Which solvable potential comes closest to a Gaussian shell?

In the continuum in three dimensions, H = −∇² + V(r) (ħ = 1, mass ½), with V(r) = −10e^(−(r − 2)²). With n radial nodes, bound the levels (n = 0, ℓ = 3) and (n = 0, ℓ = 4) by pointwise comparison with solvable potentials. Errors, in brackets, are relative to the binding energy.

Bounds are rounded outwards (lower ones down, upper ones up). Errors and the gap come from the printed numbers.

Let U be V plus the centrifugal term. If U − W ≥ c everywhere, min–max puts each level above c plus W's level, and U − W ≤ c puts it below. Each c is proved in interval arithmetic, for rounded parameters. Only some of the forms tried are listed. On each side the last is the best, leaving aside any that barely improves on a simpler one. Errors are measured from the middle of the node count's interval.

For n = 0, ℓ = 3, U = −10e^(−(r − 2)²) + 12/r², and a validated node count gives −4.157 < E < −4.156.
- The Coulomb form, W = s(s − 1)/r² − b/r, has the level −b²/(2n + 2s)². With s = 4 and b = 14.9: W = 12/r² − 14.9/r and U − W ≥ −2.85, tightest at r ≈ 2.2. Adding −(14.9/8)² ≈ −3.469 gives E ≥ −6.32 (52%).
- The Morse form, W = α²b²(e^(−2α(r − s)) − 2e^(−α(r − s))), has the level −α²(b − n − ½)² if b > n + ½, on the whole line, which only lowers it. With α = 0.83, s = 2.04 and b = 3.22: W = 7.14279076[e^(−1.66(r − 2.04)) − 2e^(−0.83(r − 2.04))] and U − W ≥ −0.1, tightest at r ≈ 2.2 and ∞. Adding −(0.83·2.72)² ≈ −5.097 gives E ≥ −5.20 (25%).
- From below, the search found no gain from moving s away from 4 in the Coulomb form.
- Kratzer, with s = 15.6 and b = 218: W = 227.76/r² − 218/r and U − W ≤ 45.079, tightest at r ≈ 1.9 and 2.9. Adding −(218/31.2)² ≈ −48.821 gives E ≤ −3.74 (10%).
- The pseudoharmonic form, W = s(s − 1)/r² + b²r², has the level b(4n + 2s + 1). With s = 7.46 and b = 1.55: W = 48.1916/r² + 2.4025r² and U − W ≤ −28.561, tightest at r ≈ 1.8 and 2.6. Adding 1.55·15.92 ≈ 24.676 gives E ≤ −3.88 (6.7%).
The gap is 32%. This is how far the two best curves lie from U:
r | 1.4 | 1.8 | 2.2 | 2.7 | 3.2
probability inside r | 2% | 15% | 48% | 86% | 98%
Morse, below | 2.88 | 0.99 | 0.004 | 1.49 | 3.32
pseudoharmonic, above | 1.59 | 0.001 | 0.15 | 0.04 | 1.94

For n = 0, ℓ = 4, U = −10e^(−(r − 2)²) + 20/r², and a validated node count gives −2.459 < E < −2.458.
- Morse, with α = 0.97, s = 2.08 and b = 2.43: W = 5.55592041[e^(−1.94(r − 2.08)) − 2e^(−0.97(r − 2.08))] and U − W ≥ −0.018, tightest at r ≈ 2.3 and ∞. Adding −(0.97·1.93)² ≈ −3.505 gives E ≥ −3.53 (44%).
- Kratzer, with s = 16.2 and b = 227: W = 246.24/r² − 227/r and U − W ≤ 46.943, tightest at r ≈ 2.0 and 2.8. Adding −(227/32.4)² ≈ −49.086 gives E ≤ −2.14 (13%).
- Pseudoharmonic, with s = 7.97 and b = 1.54: W = 55.5509/r² + 2.3716r² and U − W ≤ −28.262, tightest at r ≈ 1.8 and 2.6. Adding 1.54·16.94 ≈ 26.088 gives E ≤ −2.17 (12%).
- The Pöschl–Teller form, W = α²s(s − 1)/sinh²(αr) − α²b(b + 1) sech²(αr), has the level −α²(b − s − 2n)² if b > s + 2n. With α = 0.27, s = 8.99 and b = 29.7: W = 5.23641429/sinh²(0.27r) − 66.469491 sech²(0.27r) and U − W ≤ 29.055, tightest at r ≈ 1.9 and 2.7. Adding −(0.27·20.71)² ≈ −31.267 gives E ≤ −2.21 (10%).

By these comparisons, the step from (n = 0, ℓ = 3) up to (n = 0, ℓ = 4) is between 0.3 and 3.0.